13 repelling beads joined by 15 springs

Classical beads a to m move in a plane. Each of the springs ab, bc, bl, bm, cd, de, ef, eg, em, gh, hi, ij, ik, im, kl has the energy r²/2, and each of the 78 pairs of beads adds −ln r, r being their distance. Springs can cross. Enclose the lowest energy E₀.

Bounds are rounded outwards (lower ones down, upper ones up), the best c down, and energies in other dimensions up. Gaps come from the printed bounds.

For any w > 0, −ln r ≥ m(w) − wr²/2 with m = (1 + ln w)/2, and equality at w = 1/r². Giving each pair a weight w leaves Σ m(w) plus a quadratic form in the positions, with the matrix Ω = L − L(w), where L is the springs' graph Laplacian and L(w) that of the weights. So Ω ⪰ 0 proves E₀ ≥ Σ m(w).

Equal weights. The degrees are 1, 4, 2, 2, 4, 1, 2, 2, 4, 1, 2, 2, 3, and det(λ − L) = λ(λ − 1)³(λ − 3)(λ² − 8λ + 13)(λ³ − 8λ² + 16λ − 6)². Its lowest nonzero root, 0.4859, must cover the eigenvalue 13w of L(w), so w = 0.03737 (rounded down) and E₀ ≥ −89.19.

Paths. There are 15, 27, 24, 12 pairs at graph distances D = 1, 2, 3, 4. Try w = c/D². By Cauchy–Schwarz a pair's r² is at most D times the sum of r² along a shortest path, so it loads each spring there by c/D, shared equally among such paths. The loads, divided by c, are
bm em im: 1 + 5/2 + 8/3 + 7/4 = 7.9167
ab ef ij: 1 + 3/2 + 4/3 + 4/4 = 4.8333
bc bl de eg hi ik: 1 + 4/2 + 4/3 + 2/4 = 4.8333
cd gh kl: 1 + 2/2 + 4/3 + 1/4 = 3.5833
Loads up to 1 keep Ω ⪰ 0, so c ≈ 0.1263. The unrounded c gives m ≈ −0.5345, −1.2276, −1.6331, −1.9208 and E₀ ≥ −103.41. Testing Ω directly allows c = 0.242, for −78.06.

Free weights. E is convex in the Gram matrix of the beads, so its minimum in 12 dimensions is easy to find, and its unrounded distances give the best w, here rounded down.
pairs | D | r | w | m
ab ef ij | 1 | 2.150 | 0.216 | −0.26624
bc bl de eg hi ik | 1 | 2.246 | 0.198 | −0.30974
bm em im | 1 | 2.736 | 0.133 | −0.50870
cd gh kl | 1 | 1.950 | 0.263 | −0.16780
ac al df fg hj jk | 2 | 3.328 | 0.0903 | −0.70231
am fm jm | 2 | 4.886 | 0.0418 | −1.08743
bd bk ce eh gi il | 2 | 3.780 | 0.07 | −0.82963
be bi ei | 2 | 4.739 | 0.0445 | −1.05613
cl dg hk | 2 | 4.445 | 0.0506 | −0.99190
cm dm gm hm km lm | 2 | 3.277 | 0.0931 | −0.68704
ad ak cf fh gj jl | 3 | 5.251 | 0.0362 | −1.15935
ae ai bf bj ej fi | 3 | 6.688 | 0.0223 | −1.40158
bg bh ci di ek el | 3 | 5.945 | 0.0282 | −1.28422
cg ck dh dl gk hl | 3 | 5.676 | 0.031 | −1.23688
af aj fj | 4 | 8.462 | 0.0139 | −1.63793
ag ah cj dj fk fl | 4 | 8.074 | 0.0153 | −1.58995
ch dk gl | 4 | 6.394 | 0.0244 | −1.35659
Ω has the diagonal 0.386, 2.925, 1.069, 1.069, 2.925, 0.386, 1.069, 1.069, 2.925, 0.386, 1.069, 1.069, 1.917, and exact elimination finds only the positive pivots 0.386, 1.33, 0.761, 0.444, 1.74, 0.146, 0.599, 0.366, 1.50, 0.1, 0.02, 0.006. So E₀ ≥ −76.423. Weights of 14 digits (0.01 s) give −76.359846, and with the best of 150 descents in 2D,
−76.359846 ≤ E₀ ≤ −76.359845.

Relative to the spring energy, which the virial theorem fixes at 39, the gap is 33% with equal weights, 69% with paths, 4.4% with the best c and under 0.0001% with free weights. The relaxed optimum spans 2 dimensions (numerically), with Σx² = 79.3, 79.3 along its principal axes. In 1D the best found is −52.477.